Six strictly correlated dipoles in a harmonic wire

On a continuous line, ρ is the density of oscillator levels of unit length, occupied by 2 in n = 0, 1 in n = 1, 2 in n = 2 and 1 in n = 3. Pairs at distance d repel with w = 1/d³. V is the least mean repulsion of any plan, a joint distribution of the six positions with density ρ.

Bounds on the repulsion are rounded outwards (lower ones down, upper ones up). Gaps come from the printed numbers.

Let N(x) be the mean number to the left of x. For falling, convex w, Seidl's plan is optimal (Colombo, De Pascale and Di Marino): draw t uniformly from (0, 1), and put the dipoles where N(x) = t, t + 1, t + 2, t + 3, t + 4 and t + 5. It keeps the count in every interval as steady as whole numbers allow. Here the dipoles' territories meet at x = −1.50, −0.64, 0.00, 0.64 and 1.50.

To bound its energy, cut t into K equal slices. Since w is convex, a pair's mean repulsion in a slice is at least w at its mean distance (Jensen), and at most the chord of w there, drawn across all distances that the positions' ranges allow (w at the least, if they are unbounded). For K = 5, with the chords from unrounded positions:
t | ranges of the positions | mean positions | repulsion ≥ | ≤
0 to 0.2 | −∞ to −2.30, −1.50 to −1.34, −0.64 to −0.50, 0.00 to 0.12, 0.64 to 0.81, 1.50 to 1.67 | −2.59, −1.42, −0.57, 0.06, 0.72, 1.59 | 12.7 | 17.2
0.2 to 0.4 | −2.30 to −2.04, −1.34 to −1.16, −0.50 to −0.37, 0.12 to 0.24, 0.81 to 0.98, 1.67 to 1.84 | −2.161, −1.250, −0.431, 0.179, 0.892, 1.753 | 13.4 | 17.1
0.4 to 0.6 | −2.04 to −1.84, −1.16 to −0.98, −0.37 to −0.24, 0.24 to 0.37, 0.98 to 1.16, 1.84 to 2.04 | −1.94, −1.07, −0.30, 0.30, 1.07, 1.94 | 13.6 | 17.3
0.6 to 0.8 | −1.84 to −1.67, −0.98 to −0.81, −0.24 to −0.12, 0.37 to 0.50, 1.16 to 1.34, 2.04 to 2.30 | −1.753, −0.892, −0.179, 0.431, 1.250, 2.161 | 13.4 | 17.1
0.8 to 1 | −1.67 to −1.50, −0.81 to −0.64, −0.12 to 0.00, 0.50 to 0.64, 1.34 to 1.50, 2.30 to ∞ | −1.59, −0.72, −0.06, 0.57, 1.42, 2.59 | 12.7 | 17.2

Averaging over the slices, with the last upper bound standing for V in gap/V:
K | V ≥ | V ≤ | gap/V | time
1 | 12.7 | no bound | – | 0.04 s
2 | 13.0 | 60.3 | 357% | 0.06 s
5 | 13.16 | 17.18 | 30% | 0.1 s
20 | 13.254 | 13.484 | 1.7% | 0.4 s
100 | 13.2590 | 13.2693 | 0.078% | 2 s
500 | 13.25938 | 13.25992 | 0.0041% | 10 s

The dual certificate is the Kantorovich potential u, whose slope at x is the leftward force from the other dipoles when one is at x. With u(−∞) = 0, uncertified and from unrounded positions:
x | ρ | N(x) | the others | u′ | u
−3 | 0.069 | 0.015 | −1.5, −0.6, 0.0, 0.7, 1.5 | 0.74 | 0.44
−2.5 | 0.36 | 0.109 | −1.4, −0.6, 0.1, 0.7, 1.6 | 2.48 | 1.15
−2 | 0.95 | 0.434 | −1.1, −0.3, 0.3, 1.0, 1.9 | 5.82 | 3.26
−1.5 | 1.2 | 1.005 | −3.2, −0.6, 0.0, 0.6, 1.5 | 5.94 | 6.32
−1 | 1.1 | 1.579 | −1.9, −0.3, 0.4, 1.1, 2.0 | 5.18 | 8.28
−0.5 | 1.4 | 2.198 | −2.3, −1.3, 0.1, 0.8, 1.7 | 15.45 | 13.54
0.5 | 1.4 | 3.802 | −1.7, −0.8, −0.1, 1.3, 2.3 | −15.45 | 13.54
1 | 1.1 | 4.421 | −2.0, −1.1, −0.4, 0.3, 1.9 | −5.18 | 8.28
1.5 | 1.2 | 4.995 | −1.5, −0.6, 0.0, 0.6, 3.2 | −5.94 | 6.32
2 | 0.95 | 5.566 | −1.9, −1.0, −0.3, 0.3, 1.1 | −5.82 | 3.26
2.5 | 0.36 | 5.891 | −1.6, −0.7, −0.1, 0.6, 1.4 | −2.48 | 1.15
3 | 0.069 | 5.985 | −1.5, −0.7, 0.0, 0.6, 1.5 | −0.74 | 0.44